Closing an energy window from both sides: 5 electrons in 7 orbitals of NaN⁻ at 4.15 Å

NaN⁻, with its nuclei 4.15 Å apart along z. We keep 5 electrons in 7 localized ROHF/cc-pVDZ orbitals of the quartet, and freeze the other 14. Filled in the mean field: 1 = s(Na). Half filled: 2 = pz(N), 3 = px(N), 4 = py(N). Empty: 5 = px(Na), 6 = py(Na), 7 = pz(Na).

H = Σ h_pq E_pq + ½ Σ (pq|rs)(E_pq E_rs − δ_qr E_ps), where E_pq = a_p†a_q + b_p†b_q, and a and b annihilate up and down electrons. Our bounds are for this finite model, defined by these rounded integrals, with h_pq = h_qp, (pq|rs) = (qp|rs) = (rs|pq) and all others zero. All energies are in millihartree.
h11 = −544, h22 = −1877, h33 = −1886, h44 = −1886, h55 = −446, h66 = −446, h77 = −530, h12 = 131, h17 = −113, h27 = −55, h35 = 24, h46 = 24
(11|11) = 176, (11|22) = 125, (11|33) = 122, (11|44) = 122, (11|55) = 166, (11|66) = 166, (11|77) = 166, (22|22) = 697, (22|33) = 630, (22|44) = 630, (22|55) = 114, (22|66) = 114, (22|77) = 147, (33|33) = 704, (33|44) = 633, (33|55) = 112, (33|66) = 112, (33|77) = 143, (44|44) = 704, (44|55) = 112, (44|66) = 112, (44|77) = 143, (55|55) = 171, (55|66) = 151, (55|77) = 152, (66|66) = 171, (66|77) = 152, (77|77) = 171
(12|12) = 5, (15|15) = 37, (16|16) = 37, (17|17) = 36, (23|23) = 35, (24|24) = 35, (27|27) = 4, (34|34) = 36, (37|37) = 1, (47|47) = 1, (56|56) = 10, (57|57) = 10, (67|67) = 10
(11|12) = 4, (11|17) = 1, (11|27) = −3, (22|12) = −48, (22|17) = 37, (22|27) = 34, (22|35) = −12, (22|46) = −12, (33|12) = −43, (33|17) = 37, (33|27) = 30, (33|35) = −14, (33|46) = −13, (44|12) = −43, (44|17) = 37, (44|27) = 30, (44|35) = −13, (44|46) = −14, (55|12) = 4, (55|17) = 3, (55|27) = −2, (55|35) = 1, (66|12) = 4, (66|17) = 3, (66|27) = −2, (66|46) = 1, (77|17) = 3, (77|27) = −3
(12|17) = −5, (12|27) = −3, (12|35) = 1, (12|46) = 1, (13|15) = 1, (13|23) = −3, (13|57) = 1, (14|16) = 1, (14|24) = −3, (14|67) = 1, (15|23) = −1, (15|25) = 4, (15|37) = 1, (15|57) = 2, (16|24) = −1, (16|26) = 4, (16|47) = 1, (16|67) = 2, (17|27) = 3, (23|25) = −1, (23|37) = 2, (23|57) = −1, (24|26) = −1, (24|47) = 2, (24|67) = −1, (27|35) = −1, (27|46) = −1, (34|36) = −1, (34|45) = −1, (37|57) = 1, (47|67) = 1

We want a narrow window on the energy E of the lowest quartet. Is the lower bound or the trial state more at fault? The variational 2-RDM (two-electron reduced density matrix) lower bound, or bootstrap, is a semidefinite program. Its unknowns are the one- and two-body moments (expectation values), and it minimizes ⟨H⟩ under conditions that the true state meets. The moments that it finds, the minimizer, need not be those of any state. They can be taken real, and averaged over spin rotations and the changes of orbitals' signs that leave H unchanged. For an open shell, averaging over rotations makes the program smaller but the bound weaker. We start with the sum rules ⟨N⟩ = 5, ⟨E_pq N⟩ = 5⟨E_pq⟩ and ⟨S²⟩ = 15/4, and with ⟨O†O⟩ ≥ 0 for every O that removes two electrons (the P condition), adds two (Q) or moves one (G). At each step we try further conditions, going on to larger ones, up to a limit, if none gains much. We shortlist them by their results, and from that list keep the cheapest that gains at least two thirds as much as the best. We then try some larger trial states, and take the smallest that would gain more than that condition did. As if full CI were out of reach, we allow at most 190 coefficients.

For orbital 1, say, n1 = E11, m1 = 2 − n1, q1 = n1 − 1, S1 is its spin, and z1, s1 and d1 project on zero, single and double occupation. A configuration lists the number of electrons in each orbital. The upper bound comes from a cheap configuration-interaction (CI) trial state, here CI in the configurations 2111000, 0111200, 0111020, 0111002, 1111001, 0211001, 1011200 and 1011020, at −4064.563. Its main configurations, with their weights rounded down, are 2111000 87.9%, 0111200 4.1%, 0111020 4.1%, 0111002 3.2%, 1111001 0.25%, 0211001 0.11%. We start from the minimizer's likeliest configuration, and add others, now and later, in order of their gains in perturbation theory. Numbers are computed in floating point unless they are called proved. Proved bounds are rounded outwards. Unproved energies and gains can be off by 1 in their last digit, as we round them so that they add up. Working uses the printed numbers, an expectation value given without working uses the unrounded moments, and a 0 may be a small number rounded.

Step 1. P, Q and G give −4068.030, which leaves a gap of 3.467. We show a few of the moments, rounded, in units of 10⁻⁴. We mostly pick ones that differ a lot from the trial state's, or that a test below depends on.
moment | meaning | trial state | minimizer
q2 | excess electrons in pz(N) | 0 | 379
z1 | s(Na) empty | 1168 | 925
m1n7 | holes in s(Na) times electrons in pz(Na) | 1330 | 1660
q2q3 | excess electrons in pz(N) times excess electrons in px(N) | 0 | −159
S1·S2 | spin correlation of s(Na) and pz(N) | −6 | −1280
S1·S3 | spin correlation of s(Na) and px(N) | 5 | 702
E21 | an electron from s(Na) to pz(N) | −115 | −806
Against the trial state, the minimizer changes the terms of H that move no electrons by +1.74. Among the others, it saves most on moving an electron from s(Na) to pz(N) (−4.05), then an electron from pz(N) to pz(Na) (−1.33).

Erdahl's T1 condition is ⟨O†O + OO†⟩ ≥ 0 for any sum O of products of three annihilators. The three-body terms cancel. T2 is like T1, but for products of a creator followed by two annihilators. The negative eigenvalues of the whole T1 matrix, over spin orbitals, add up to −6637 in those units, with most weight on products of the orbitals 135 (6%), 146 (6%), 123 (6%) and 124 (6%). Those of T2 add up to −26828, led by 1†13 (6%), 1†14 (6%), 1†12 (5%) and 1†23 (3%).

To find the numbered tests, we scan thousands of simple inequalities at the minimizer, and pick a few that it breaks, favouring short ones with a large estimated gain.

(1) X = q2 + q3 + q4, the electrons in pz(N), px(N) and py(N) less 3, takes integer values, so X² ≥ X.
⟨X⟩ = ⟨q2 + q3 + q4⟩ = 379 + 116 + 116 = 611
⟨X²⟩ = ⟨3 − s2 − s3 − s4 + 2 q2q3 + 2 q2q4 + 2 q3q4⟩ = 30000 − 9575 − 9883 − 9883 + 2(−159) + 2(−159) + 2(62) = 147
⟨½X(X − 1)⟩ = ½(147) − ½(611) = −232, which is impossible. The trial state gives 11.6.

(2) An odd number of electrons in px(Na), py(Na) and pz(Na) leaves a net spin. With Y = 2 m1 − n5 − n6 − n7 − 1 and T = S5 + S6 + S7, Y + 2Tz is odd, so its square is at least 1, and averaging over rotations gives 3Y² + 4T² ≥ 3.
⟨Y²⟩ = ⟨1 + 3 n5 + 3 n6 + 3 n7 + 8 z1 + 2 d5 + 2 d6 + 2 d7 − 4 m1n5 − 4 m1n6 − 4 m1n7 + 2 n5n6 + 2 n5n7 + 2 n6n7⟩ = 10000 + 3(824) + 3(824) + 3(876) + 8(925) + 2(406) + 2(406) + 2(401) − 4(1632) − 4(1632) − 4(1660) + 2(0) + 2(15) + 2(15) = 7762
⟨T²⟩ = ⟨¾ s5 + ¾ s6 + ¾ s7 + 2 S5·S6 + 2 S5·S7 + 2 S6·S7⟩ = ¾(11) + ¾(11) + ¾(75) + 2(0) + 2(1) + 2(1) ≈ 77
⟨3Y² + 4T² − 3⟩ = 3(7762) + 4(77) − 30000 = −6406, which is impossible. The trial state gives 134.

Braces limit O to some orbitals. Three sets in braces give the orbitals for each of O's three factors. Doublet or quartet limits O to that spin. We can ask that a few orbitals have a positive reduced density matrix, with only the electron numbers and spins that the other orbitals can complete. Its higher moments are new unknowns, shared with any other condition on those orbitals.
A condition's cost is its number of Lagrange multipliers: one for an equation or inequality, and r(r + 1)/2 for each spin block with r rows, which makes 3724 for P, Q and G. Its least eigenvalue is that of its matrix at the current minimizer, in the moments' units, with a row for each distinct product of operators. Its gain is the rise in the bound when we add it and solve again. A density matrix has a row for each allowed state. Higher moments are chosen to make the least eigenvalue as large as possible, even where kept conditions share them.
To search for good orbitals for a type of condition, we estimate the gains of many choices, solve with up to three of the most promising, and list the best. Other candidates may just take the orbitals of a numbered test. In all we solve with 13 conditions, and list 7.
condition | cost | least eigenvalue | gain
(1) alone | 1 | – | 1.156
(2) alone | 1 | – | 1.401
density matrix of {2,3,4} | 77 | −7.2 | 1.171
T2 on {1,2,4}†{3}{1,2,4} | 216 | −1057 | 0.228
T1 on {1,5,6,7} | 220 | −112 | 0.293
T1 on {1,2,7}{2,3,4}{2,3,4,7} | 616 | −308 | 0.496
doublet T1 on {3,4}{2,3,7}{1,3,5,7} | 630 | −271 | 0.626
We keep (2) alone, and the gap falls to 2.066.

We can also lower the upper bound. The trial state has 11 coefficients, one for each spin-adapted configuration, and we try some with more.
trial state | coefficients | fall in energy
the same CI with 1011002, 0121100 and 0112010 added | 14 | 0.304
CI with a fixed number of electrons in each group of orbitals (2 in {1,7}, 2 in {2,3}, 1 in {4,6}, 0 in {5}) | 16 | −15.077
the same CI with 1011002, 0121100, 0112010, 1211000, 2011001, 1201100, 1210010, 1101101 and 1110011 added | 26 | 0.362
CI with at most three singly occupied orbitals | 140 | 0.131
The condition gained more, so the trial state stays.

Step 2.
moment | meaning | trial state | minimizer
z1 | s(Na) empty | 1168 | 1265
S1·S2 | spin correlation of s(Na) and pz(N) | −6 | −552
S1·S3 | spin correlation of s(Na) and px(N) | 5 | 470
S1·S4 | spin correlation of s(Na) and py(N) | 5 | 470
E21 | an electron from s(Na) to pz(N) | −115 | −776

The negative eigenvalues of T1 add up to −3106, led by 123 (9%), 124 (9%), 135 (5%) and 146 (5%). Those of T2 add up to −22338, led by 1†12 (6%), 1†13 (6%), 1†14 (6%) and 5†35 (2%).

(3) The spin of pz(N) can couple to s(Na) only while that holds one electron, and S1·S2 is −¾ in a singlet and ¼ in a triplet. So S1·S2 ≥ −¾ s1.
⟨¾ s1 + S1·S2⟩ = ¾(344) + (−552) = −294, which is impossible. The trial state gives 21.9.

(4) W = S1·S2 − S1·S4 vanishes unless s(Na) has an unpaired electron. If only orbital 2 has one too, W ≥ −¾, and if only 4 has, W ≥ −¼. If both have, W is 0 in the quartet and ±½√3 in the doublets. So, rounding down, W ≥ −⅞ s1.
⟨⅞ s1 + S1·S2 − S1·S4⟩ = ⅞(344) + (−552) − 470 = −721, which is impossible. The trial state gives 21.9.

We solve with 14 conditions, and list 8.
condition | cost | least eigenvalue | gain
density matrix of {1,2} | 14 | −57 | 0.130
(3) for every choice of orbitals | 42 | – | 0.160
density matrix of {2,3,4} | 77 | −1.9 | 0.143
(4) for every choice of orbitals | 210 | – | 0.247
quartet T2 on {1,2,3,7} | 300 | −269 | 0.271
T2 on {1,7}†{2,3,4}{1,2,3,4} | 543 | −539 | 0.380
T1 on {1,2,3,4,7} | 875 | −165 | 0.343
T1 on {3,4}{2,3,4}{1,2,3,5,6,7} | 911 | −181 | 0.472
The last addition has cut the gain of the density matrix of {2,3,4} from 1.171 to 0.143. We keep T2 on {1,7}†{2,3,4}{1,2,3,4}, and the gap falls to 1.686.

trial state | coefficients | fall in energy
the same CI with 1011002, 0121100 and 0112010 added | 14 | 0.304
the same CI with 1011002, 0121100, 0112010 and 1211000 added | 15 | 0.333
CISD (up to two electrons moved from 2111000) | 121 | 0.366
CI with at most three singly occupied orbitals | 140 | 0.131
The condition gained more, so the trial state stays.

Step 3.
moment | meaning | trial state | minimizer
q2 | excess electrons in pz(N) | 0 | 112
q2q4 | excess electrons in pz(N) times excess electrons in py(N) | 0 | −39
S1·S2 | spin correlation of s(Na) and pz(N) | −6 | −190
S3·S7 | spin correlation of px(N) and pz(Na) | 0 | 99
E21 | an electron from s(Na) to pz(N) | −115 | −654
Against the trial state, the minimizer changes the terms of H that move no electrons by +2.34. Among the others, it saves most on moving an electron from s(Na) to pz(N) (−1.63), then an electron from s(Na) to pz(Na) (−0.77), then an electron from pz(N) to pz(Na) (−0.71).

The negative eigenvalues of T1 add up to −1436, led by 335 (8%), 446 (8%), 237 (5%) and 247 (5%). Those of T2 add up to −11216, led by 5†35 (2%), 6†46 (2%), 1†12 (2%) and 5†45 (2%).

(5) X = q2 + q3 + 2 q4 takes integer values, so X² ≥ X.
⟨X⟩ = ⟨q2 + q3 + 2 q4⟩ = 112 + 43 + 2(43) = 241
⟨X²⟩ = ⟨6 − s2 − s3 − 4 s4 + 2 q2q3 + 4 q2q4 + 4 q3q4⟩ = 60000 − 9862 − 9954 − 4(9954) + 2(−39) + 4(−39) + 4(6) = 158
⟨½X(X − 1)⟩ = ½(158) − ½(241) = −41.5, which is impossible. The trial state gives 11.6.

(6) The spin of px(N) can couple to pz(Na) only while that holds one electron. So S3·S7 ≤ ¼ s7.
⟨¼ s7 − S3·S7⟩ = ¼(110) − 99 = −71.5, which is impossible. The trial state gives 9.2.

T2′ extends T2 by letting each of its two squares add its own single annihilators, on any of the same orbitals, to O.
We solve with 12 conditions, and list 8.
condition | cost | least eigenvalue | gain
density matrix of {3,7} | 14 | −36 | 0.008
(6) for every choice of orbitals | 42 | – | 0.027
density matrix of {2,3,4} | 77 | −1.5 | 0.153
T2 on {5,6}†{3,4}{5,6} | 172 | −227 | 0.075
quartet T2 on {1,2,3,7} | 300 | −51 | 0.130
T2′ on {1,2,7} | 606 | −61 | 0.186
T1 on {3,4}{2,3,4}{1,2,3,5,6,7} | 911 | −82 | 0.309
T1 on {3,4}{2,3,4}{1,2,4,5,6,7} | 911 | −82 | 0.309
We keep T1 on {3,4}{2,3,4}{1,2,3,5,6,7}, and the gap falls to 1.377.

trial state | coefficients | fall in energy
the same CI with 1011002, 0121100 and 0112010 added | 14 | 0.304
the same CI with 1011002, 0121100, 0112010 and 1211000 added | 15 | 0.333
CISD (up to two electrons moved from 2111000) | 121 | 0.366
multireference CISD (up to two electrons moved from 2111000, 0111200 or 0111020) | 187 | 0.367
We move to the same CI with 1011002, 0121100, 0112010 and 1211000 added, at −4064.896, and the gap falls to 1.044.

Step 4.
moment | meaning | trial state | minimizer
d6 | py(Na) doubly occupied | 422 | 416
S1·S2 | spin correlation of s(Na) and pz(N) | −7 | −164
S3·S6 | spin correlation of px(N) and py(Na) | 0 | 94
E21 | an electron from s(Na) to pz(N) | −267 | −590
E71 | an electron from s(Na) to pz(Na) | 121 | 75

The negative eigenvalues of T1 add up to −325, led by 335 (7%), 446 (7%), 225 (7%) and 226 (7%). Those of T2 add up to −6930, led by 7†37 (4%), 7†47 (4%), 7†27 (4%) and 5†45 (4%).

(7) An odd number of electrons in px(N) leaves a net spin. With Y = q3 and T = S3 − 2 S6, Y + 2Tz is odd, so 3Y² + 4T² ≥ 3.
⟨Y²⟩ = ⟨1 − s3⟩ = 10000 − 9941 = 59
⟨T²⟩ = ⟨¾ s3 + 3 s6 − 4 S3·S6⟩ = ¾(9941) + 3(41) − 4(94) ≈ 7203
⟨3Y² + 4T² − 3⟩ = 3(59) + 4(7203) − 30000 = −1011, which is impossible. The trial state gives 12.7.

We solve with 18 conditions, and list 9. From a long list like this one we also drop some at random, but never the best of all.
condition | cost | least eigenvalue | gain
density matrix of {3,6} | 14 | −42 | 0.014
(7) for every choice of orbitals | 42 | – | 0.031
doublet T1 on {3,5}{4,6}{1,2,7} | 300 | −16 | 0.088
density matrix of {1,2,4,7} | 437 | −5.3 | 0.426
T1 on {3,4}{2,3,4}{1,2,4,5,6,7} | 911 | 0 | 0.000
T2 on {5,6,7}†{3,4}{1,5,6,7} | 1476 | −169 | 0.113
T1 on {1,2,3,4,5,7} | 2695 | −18 | 0.111
T2 on {1,5,6,7}†{3,4,5}{3,4,6,7} | 3906 | −169 | 0.116
doublet T1 on {1,2,3}{1,2,4,5,6}{2,3,4,5,6,7} | 3916 | −20 | 0.179
We keep the density matrix of {1,2,4,7}, and the gap falls to 0.618.

trial state | coefficients | fall in energy
the same CI with 2011001, 1201100 and 1210010 added | 18 | 0.023
CISD (up to two electrons moved from 2111000) | 121 | 0.033
multireference CISD (up to two electrons moved from 2111000 or 0111200) | 166 | 0.034
multireference CISD (up to two electrons moved from 2111000, 0111200 or 0111020) | 187 | 0.034
The condition gained more, so the trial state stays.

Step 5.
moment | meaning | trial state | minimizer
q3 | excess electrons in px(N) | 2 | 54
S3·S5 | spin correlation of px(N) and px(Na) | 0 | −132
S3·S6 | spin correlation of px(N) and py(Na) | 0 | 99
E21 | an electron from s(Na) to pz(N) | −267 | −434
E31² | a pair from s(Na) to px(N) | 0 | 35
Against the trial state, the minimizer changes the terms of H that move no electrons by +0.70. Among the others, it saves most on moving an electron from s(Na) to pz(N) (−0.67), then an electron from px(N) to px(Na) (−0.30), then an electron from pz(N) to pz(Na) (−0.22).

The negative eigenvalues of T1 add up to −244, led by 225 (10%), 227 (9%), 335 (9%) and 446 (9%). Those of T2 add up to −5602, led by 5†35 (7%), 6†36 (5%), 7†37 (4%) and 5†36 (4%).

(8) An orbital that is empty or doubly occupied acts as a spin ½ (Anderson's pseudospin), which adding a pair flips. W = ¼[(n1 − 1)(n3 − 1) + (E13² + E31²)] is a product of the pseudospins of s(Na) and px(N). It is ¼ or −¾ if neither is singly occupied, and otherwise 0. So W ≤ ¼(1 − s3).
⟨¼(1 − s3) − W⟩ = ⟨¼ − ¼ q3 − ¼ s3 + ¼ m1q3 − ½ E31²⟩ = 2500 − ¼(54) − ¼(9937) + ¼(2) − ½(35) = −14.75, which is impossible. The trial state gives 0.8.

We solve with 15 conditions, and list 9.
condition | cost | least eigenvalue | gain
(8) for every choice of orbitals | 42 | – | 0.002
density matrices of {1,2,3,7} and {3,4,5,6} | 874 | −7.3 | 0.370
quartet T2 on {1,3,4,5,6} | 1275 | −90 | 0.034
T2′ on {1,2,3,7} | 2928 | −136 | 0.075
doublet T1 on {2,3,4}{1,2,4,7}{1,3,4,5,6,7} | 3081 | −25 | 0.120
doublet T1 on {1,2,3}{1,2,4,5,6}{2,3,4,5,6,7} | 3916 | −25 | 0.112
T2 on {5,6,7}†{2,3,4,7}{3,4,5,6} | 4350 | −177 | 0.105
all of T1 | 6958 | −26 | 0.130
T2 on {3,4,5,6,7}†{2,3,4,7}{3,4,5,6} | 12015 | −186 | 0.112
We keep the density matrices of {1,2,3,7} and {3,4,5,6}, and the gap falls to 0.248.

trial state | coefficients | fall in energy
the same CI with 2011001, 1201100 and 1210010 added | 18 | 0.023
the same CI with 2011001, 1201100, 1210010, 1101101, 1110011, 1021100, 1012010, 2001101 and 2010011 added | 30 | 0.033
multireference CISD (up to two electrons moved from 2111000 or 0111200) | 166 | 0.034
multireference CISD (up to two electrons moved from 2111000, 0111200 or 0111020) | 187 | 0.034
The condition gained more, so the trial state stays.

We stop here, as the gap is under 0.3.

These five additions cost 2766. Leaving out each addition in turn would lose 0.000, 0.000, 0.091, 0.189 and 0.370. So T2 on {1,7}†{2,3,4}{1,2,3,4}, for one, could now be dropped. For comparison, with the last trial state, P, Q and G would leave 1.469 with all of T1 at a cost of 6958, or 0.737 with all of T2′ at a cost of 74781.

For the member of the multiplet with Sz = S, which S₊ annihilates, instead of the average over rotations, P, Q and G alone would cost 10675 and leave an energy gap of 0.036.

For the conditions that we kept, the Lagrange multipliers write H as a constant plus terms with nonnegative expectation values (a sum-of-squares certificate, too long to print). Rounding them and the trial state, checking in exact arithmetic and rounding the result outwards proves −4065.145 ≤ E ≤ −4064.895.
Evaluating the certificate in the trial state shows where the remaining gap is, rounded so as to add up: 0.057 in P, 0.074 in G, 0.068 in T1 on {3,4}{2,3,4}{1,2,3,5,6,7}, 0.021 in the density matrix of {1,2,4,7} and 0.028 in the density matrices of {1,2,3,7} and {3,4,5,6}. The other conditions have under 0.001 each. Full CI, which is affordable here, gives −4064.930, so 0.034 of the gap is the trial state's own error.